Five strictly correlated electrons in a dome-shaped dot

In the continuous plane, five electrons have a density ρ ∝ (1 − r²/4)^(3/2) for r < 2. Pairs at distance d repel with w = 1/d. V is the least mean repulsion of any plan, a joint distribution of the 5 positions with density ρ.

Bounds on V and on integrals are rounded outwards (lower ones down, upper ones up), and percentages come from the printed numbers unless stated otherwise. The tangent's constant term is rounded down.

For a closed-form bound, project each position stereographically to a unit vector X in three dimensions, with r = 0.91 on the equator. Then 1/d = cc′/|X − X′| for c² = 1.82/(0.8281 + r²). By its tangent in |X − X′|² near 1.6², 1/|X − X′| is at least 0.6933 + 0.2441 X·X′. The pair sums are squares of Σc and ΣcX less self-terms, and a mean square is at least the squared mean. With ∫ρc ≥ 5.146, ∫ρc² ≤ 5.539 and |∫ρcX| ≥ 0.50, this gives V ≥ ½[0.6933(5.146² − 5.539) + 0.2441(0.50² − 5.539)] ≥ 6.61.

Upper bounds. The mean number N(r) within r is 1, 2, … at r = 0.584, 0.860, 1.11, 1.38. Cut ρ into 2000 thin annuli of equal weight, deal them into 400 equally likely configurations, optimize each one's angles and rotate it at random. Placing electrons at N(r) = t, 1 + t, 2 + t, … for 0 < t < 1 gives V ≤ 6.9125, the zigzag t, 2 − t, 2 + t, 4 − t, 4 + t gives 6.8460, and annealing the deal gives 6.8334 (4 s).

Lower bounds. Suppose w ≥ g = u(r) + u(r′) + Σ_{l≤L} K_l(r, r′) cos lθ at all radii and mutual angles θ, where each kernel K_l is positive semidefinite. Summed over all pairs and self-pairs, its term is a sum of squared multipole moments, which average at least those of ρ (zero for l > 0). So V ≥ 4∫ρu + ½∬ρρK₀ − ½Σ∫ρK_l(r, r). A semidefinite program finds g in 16 radial splines, and interval arithmetic checks it everywhere, lowering it slightly where needed. Gaps to the best plan are relative to its repulsion:
L | unknowns | V ≥ | gap | time | g at r = r′ = 0.98
0 | 136 | 5.4959 | 20% | 4 s | 0.510
1 | 272 | 6.6198 | 3.1% | 5 s | 0.709 + 0.255 cos θ
2 | 408 | 6.8143 | 0.28% | 5 s | 0.805 + 0.379 cos θ + 0.084 cos 2θ
3 | 544 | 6.8250 | 0.12% | 6 s | 0.838 + 0.427 cos θ + 0.117 cos 2θ + 0.019 cos 3θ
4 | 680 | 6.8253 | 0.12% | 7 s | 0.838 + 0.428 cos θ + 0.117 cos 2θ + 0.018 cos 3θ
Terms of g under 0.0005 in size are left out.

So 6.8253 ≤ V ≤ 6.8334. What follows is uncertified. In the best plan, multipole fluctuations account for 8% of the unrounded gap (l = 0), 32% (l = 1), 2% (l = 2), 14% (l = 3) and 4% (l = 4). The rest is any other l, w − g on the plan's pairs, and discretization.

The bound's derivative approximates the Kantorovich potential v = δV/δρ; a trap −v would balance the repulsion. The last three columns are averages over the best plan, for an electron at r and for the count within r:
r | N(r) | ρ | v − v(1.7) | r² × outward force | distance to nearest neighbour | count's variance
0.25 | 0.19 | 0.97 | 1.97 | 0.04 | 1.1 | 0.16
0.45 | 0.61 | 0.92 | 1.79 | 0.22 | 1.1 | 0.24
0.61 | 1.08 | 0.86 | 1.58 | 0.57 | 1.0 | 0.08
0.74 | 1.54 | 0.80 | 1.38 | 0.91 | 1.1 | 0.25
0.87 | 2.04 | 0.73 | 1.17 | 1.24 | 1.1 | 0.45
0.98 | 2.48 | 0.66 | 0.995 | 1.53 | 1.1 | 0.40
1.1 | 2.97 | 0.58 | 0.804 | 1.86 | 1.2 | 0.09
1.2 | 3.36 | 0.51 | 0.650 | 2.14 | 1.2 | 0.26
1.4 | 4.07 | 0.36 | 0.365 | 2.65 | 1.3 | 0.32
1.5 | 4.37 | 0.29 | 0.235 | 2.85 | 1.3 | 0.23
1.7 | 4.80 | 0.15 | 0 | 3.17 | 1.5 | 0.16

How closely the rounded series for g follow w at r = r′ = 0.98:
θ | w | L = 1 | L = 2 | L = 4
15° | 3.909 | 0.955 | 1.244 | 1.365
30° | 1.971 | 0.930 | 1.175 | 1.267
45° | 1.333 | 0.889 | 1.073 | 1.128
60° | 1.020 | 0.837 | 0.953 | 0.976
75° | 0.838 | 0.775 | 0.830 | 0.835
90° | 0.722 | 0.709 | 0.721 | 0.721
105° | 0.643 | 0.643 | 0.634 | 0.639
120° | 0.589 | 0.582 | 0.574 | 0.584
150° | 0.528 | 0.488 | 0.519 | 0.526
180° | 0.510 | 0.454 | 0.510 | 0.509

Each program's dual is a relaxed pair distribution. In any plan 5 + 2⟨Σ_{i<j} cos lθ⟩ is a mean square, but these distributions need to keep it nonnegative only for l ≤ L:
l | L = 1 | L = 2 | L = 4 | plan
1 | 0.2 | 0.3 | 0.4 | 0.5
2 | −11 | 0.3 | 0.5 | 0.4
3 | 16 | −6 | 0.4 | 0.8
4 | 13 | 19 | 12 | 10
5 | −7 | 2.3 | 4 | 8
6 | 4 | 6 | 6 | 3

Some of the plan's configurations, as radii and angles from the outermost, with their repulsion before rounding:
1.3 at 0°, 1.2 at 98°, 1.0 at 271°, 0.95 at 184°, 0.18 at 29°: repulsion 6.89
1.4 at 0°, 1.3 at 108°, 0.93 at 277°, 0.84 at 191°, 0.31 at 46°: repulsion 6.89
1.9 at 0°, 1.1 at 102°, 1.0 at 269°, 0.67 at 184°, 0.41 at 11°: repulsion 6.67
1.5 at 0°, 1.4 at 124°, 0.79 at 286°, 0.73 at 197°, 0.48 at 59°: repulsion 6.87
1.7 at 0°, 1.2 at 134°, 0.94 at 212°, 0.61 at 296°, 0.55 at 63°: repulsion 6.84